The Jordan–Wigner solution of a cluster–Ising model on an open chain of four sites

Each site has a spin ½ with Pauli matrices X, Y, Z, and a string is a product of these. Enclose the lowest eigenvalue E₀ of
  (a) H = −X₁Z₂X₃ − 3X₂Z₃X₄ − Y₁Y₂ − Y₂Y₃ − Y₃Y₄
  (b) H = −2X₁Z₂X₃ − 2X₂Z₃X₄ − Y₁Y₂ − 2Y₂Y₃ − Y₃Y₄
  (c) H = −X₁Z₂X₃ − X₂Z₃X₄ − Y₁Y₂ − 3Y₂Y₃ − Y₃Y₄
  (d) H = −X₁Z₂X₃ − X₂Z₃X₄ + 2Y₁Y₂ − Y₂Y₃ + 2Y₃Y₄

(a) Let aⱼ = Z₁⋯Zⱼ₋₁Xⱼ and bⱼ = Z₁⋯Zⱼ₋₁Yⱼ, which all anticommute and square to 1. Then X₁Z₂X₃ = ia₃b₁, X₂Z₃X₄ = ia₄b₂, Y₁Y₂ = ia₁b₂, Y₂Y₃ = ia₂b₃, Y₃Y₄ = ia₃b₄. So H = Σ Mⱼₖ iaⱼbₖ. Rotating the a's and the b's separately makes M diagonal, so the levels are Σ ±ε over its singular values ε.

Here M = [[0, −1, 0, 0], [0, 0, −1, 0], [−1, 0, 0, −1], [0, −3, 0, 0]] and MMᵀ = [[1, 0, 0, 3], [0, 1, 0, 0], [0, 0, 2, 0], [3, 0, 0, 9]], with characteristic polynomial x⁴ − 13x³ + 32x² − 20x = x(x − 10)(x − 2)(x − 1). Its roots x = ε² give
  ε² = 10, so ε = √10
  ε² = 2, so ε = √2
  ε² = 1, so ε = 1
  ε² = 0, so ε = 0
The lowest level is −1 − √2 − √10 = −1 − √2 − √10 ≈ −5.5765.

So E₀ = −1 − √2 − √10 ≈ −5.5765, and a zero mode makes it degenerate. The term-by-term bound, −7, is 26% too low.

(b) Here M = [[0, −1, 0, 0], [0, 0, −2, 0], [−2, 0, 0, −1], [0, −2, 0, 0]] and MMᵀ = [[1, 0, 0, 2], [0, 4, 0, 0], [0, 0, 5, 0], [2, 0, 0, 4]], with characteristic polynomial x⁴ − 14x³ + 65x² − 100x = x(x − 5)²(x − 4). Its roots x = ε² give
  ε² = 5, so ε = √5, twice
  ε² = 4, so ε = 2
  ε² = 0, so ε = 0
The lowest level is −2 − √5 − √5 = −2 − 2√5 ≈ −6.4721.

So E₀ = −2 − 2√5 ≈ −6.4721, and a zero mode makes it degenerate. The term-by-term bound, −8, is 24% too low.

(c) Here M = [[0, −1, 0, 0], [0, 0, −3, 0], [−1, 0, 0, −1], [0, −1, 0, 0]] and MMᵀ = [[1, 0, 0, 1], [0, 9, 0, 0], [0, 0, 2, 0], [1, 0, 0, 1]], with characteristic polynomial x⁴ − 13x³ + 40x² − 36x = x(x − 9)(x − 2)². Its roots x = ε² give
  ε² = 9, so ε = 3
  ε² = 2, so ε = √2, twice
  ε² = 0, so ε = 0
The lowest level is −√2 − √2 − 3 = −3 − 2√2 ≈ −5.8284.

So E₀ = −3 − 2√2 ≈ −5.8284, and a zero mode makes it degenerate. The term-by-term bound, −7, is 20% too low.

(d) Here M = [[0, 2, 0, 0], [0, 0, −1, 0], [−1, 0, 0, 2], [0, −1, 0, 0]] and MMᵀ = [[4, 0, 0, −2], [0, 1, 0, 0], [0, 0, 5, 0], [−2, 0, 0, 1]], with characteristic polynomial x⁴ − 11x³ + 35x² − 25x = x(x − 5)²(x − 1). Its roots x = ε² give
  ε² = 5, so ε = √5, twice
  ε² = 1, so ε = 1
  ε² = 0, so ε = 0
The lowest level is −1 − √5 − √5 = −1 − 2√5 ≈ −5.4721.

So E₀ = −1 − 2√5 ≈ −5.4721, and a zero mode makes it degenerate. The term-by-term bound, −7, is 28% too low.